Bazley's bounds for two particles on a 3-sphere, with dipolar repulsion

Two spin-½ fermions on the surface of a 3-sphere in ℝ⁴ have H = −½(∇₁² + ∇₂²) + V, with V = 8/r³ along the chord r, for unit radius. E is the second level of symmetry ¹D°, whose states are functions of r times (x₁y₂ − x₂y₁)(z₁ − z₂) + (x₁z₂ − x₂z₁)(y₁ − y₂).

Bounds are rounded outwards (lower ones down, upper ones up). Gaps come from the printed numbers.

Write the state as f(r) times the free state with orbital momenta 1 and 2. On f, H = 11/2 + K + V, and means ⟨…⟩ have the weight r⁶(4 − r²)^(3/2) on [0, 2]. Here Krᵏ = ¼k(k + 10) rᵏ − k(k + 5) rᵏ⁻², so Kr² = −14 + 6r² and Kr⁴ = −36r² + 14r⁴. ⟨Krᵏ⟩ = 0 and ⟨r⟩ = μ = (16384/3465)/π ≈ 1.505105 give ⟨r⁻³⟩ = (33/128)μ, ⟨r⁻¹⟩ = (11/24)μ, ⟨r²⟩ = 7/3, ⟨r³⟩ = (32/13)μ, ⟨r⁴⟩ = 6, ⟨r⁵⟩ = (256/39)μ, ⟨r⁶⟩ = 33/2, ⟨r⁷⟩ = (4096/221)μ, ⟨r⁸⟩ = 143/3, ⟨r⁹⟩ = (229376/4199)μ and ⟨r¹¹⟩ = (2097152/12597)μ.

K has eigenfunctions f₀ = 1, f₁ = 1 − (3/7)r² and f₂ = 1 − r² + (2/9)r⁴, at 0, 6 and 14, and ⟨f₁²⟩ = ⟨1 − (6/7)r² + (9/49)r⁴⟩ = 1 − 2 + 54/49 = 5/49 and ⟨f₂²⟩ = ⟨1 − 2r² + (13/9)r⁴ − (4/9)r⁶ + (4/81)r⁸⟩ = 1 − 14/3 + 26/3 − 22/3 + 572/243 = 5/243. If P projects on the first n, Schwarz's inequality gives Bazley's V ≥ P(PV⁻¹P)⁻¹P. K plus this smaller operator is an n × n matrix with all other levels untouched, so its levels are lower bounds. V⁻¹ = r³/8 needs
⟨f₀|r³|f₀⟩ = ⟨r³⟩ = (32/13)μ
⟨f₀|r³|f₁⟩ = ⟨r³ − (3/7)r⁵⟩ = (32/13)μ − (256/91)μ = −(32/91)μ
⟨f₁|r³|f₁⟩ = ⟨r³ − (6/7)r⁵ + (9/49)r⁷⟩ = (32/13)μ − (512/91)μ + (36864/10829)μ = (2592/10829)μ
⟨f₀|r³|f₂⟩ = ⟨r³ − r⁵ + (2/9)r⁷⟩ = (32/13)μ − (256/39)μ + (8192/1989)μ = (32/1989)μ
⟨f₁|r³|f₂⟩ = ⟨r³ − (10/7)r⁵ + (41/63)r⁷ − (2/21)r⁹⟩ = (32/13)μ − (2560/273)μ + (167936/13923)μ − (65536/12597)μ = −(14944/264537)μ
⟨f₂|r³|f₂⟩ = ⟨r³ − 2r⁵ + (13/9)r⁷ − (4/9)r⁹ + (4/81)r¹¹⟩ = (32/13)μ − (512/39)μ + (4096/153)μ − (917504/37791)μ + (8388608/1020357)μ = (2848/60021)μ.
Normalized, V⁻¹ ≈ [[0.4631, −0.2071, 0.02110], [−0.2071, 0.4413, −0.2319], [0.02110, −0.2319, 0.4339]], which is inverted before rounding.
For n = 2, inverting and adding K gives [[2.7329, 1.2825], [1.2825, 8.8678]], with second eigenvalue 5.80035 + √(3.06745² + 1.2825²) ≈ 9.125 < 14, so E − 11/2 ≥ 9.125.
For n = 3, inverting and adding K gives [[2.931, 1.809, 0.824], [1.809, 10.268, 2.194], [0.824, 2.194, 17.437]], with second eigenvalue 9.968 < 24, so E − 11/2 ≥ 9.967.

From above, ⟨1/r³ − (3/7)/r⟩ = (33/128)μ − (11/56)μ = (55/896)μ and ⟨1/r³ − (6/7)/r + (9/49)r⟩ = (33/128)μ − (11/28)μ + (9/49)μ = (305/6272)μ give the Ritz matrix [[3.104, 2.314], [2.314, 11.738]], with second eigenvalue 7.421 + √(4.317² + 2.314²) ≈ 12.319. Here are the bounds on E − 11/2, with gaps relative to V's shift of this level, about 4.06.
n | lower | upper | gap
2 | 9.125 | 12.320 | 79%
3 | 9.967 | 10.107 | 3.4%
4 | 10.049 | 10.065 | 0.39%
8 | 10.060950 | 10.061017 | 0.0017%
16 | 10.0609733 | 10.0609754 | 5.2×10⁻⁵%
32 | 10.06097465919 | 10.06097465941 | 5.4×10⁻⁹%
Altogether 15.56097465919 ≤ E ≤ 15.56097465941.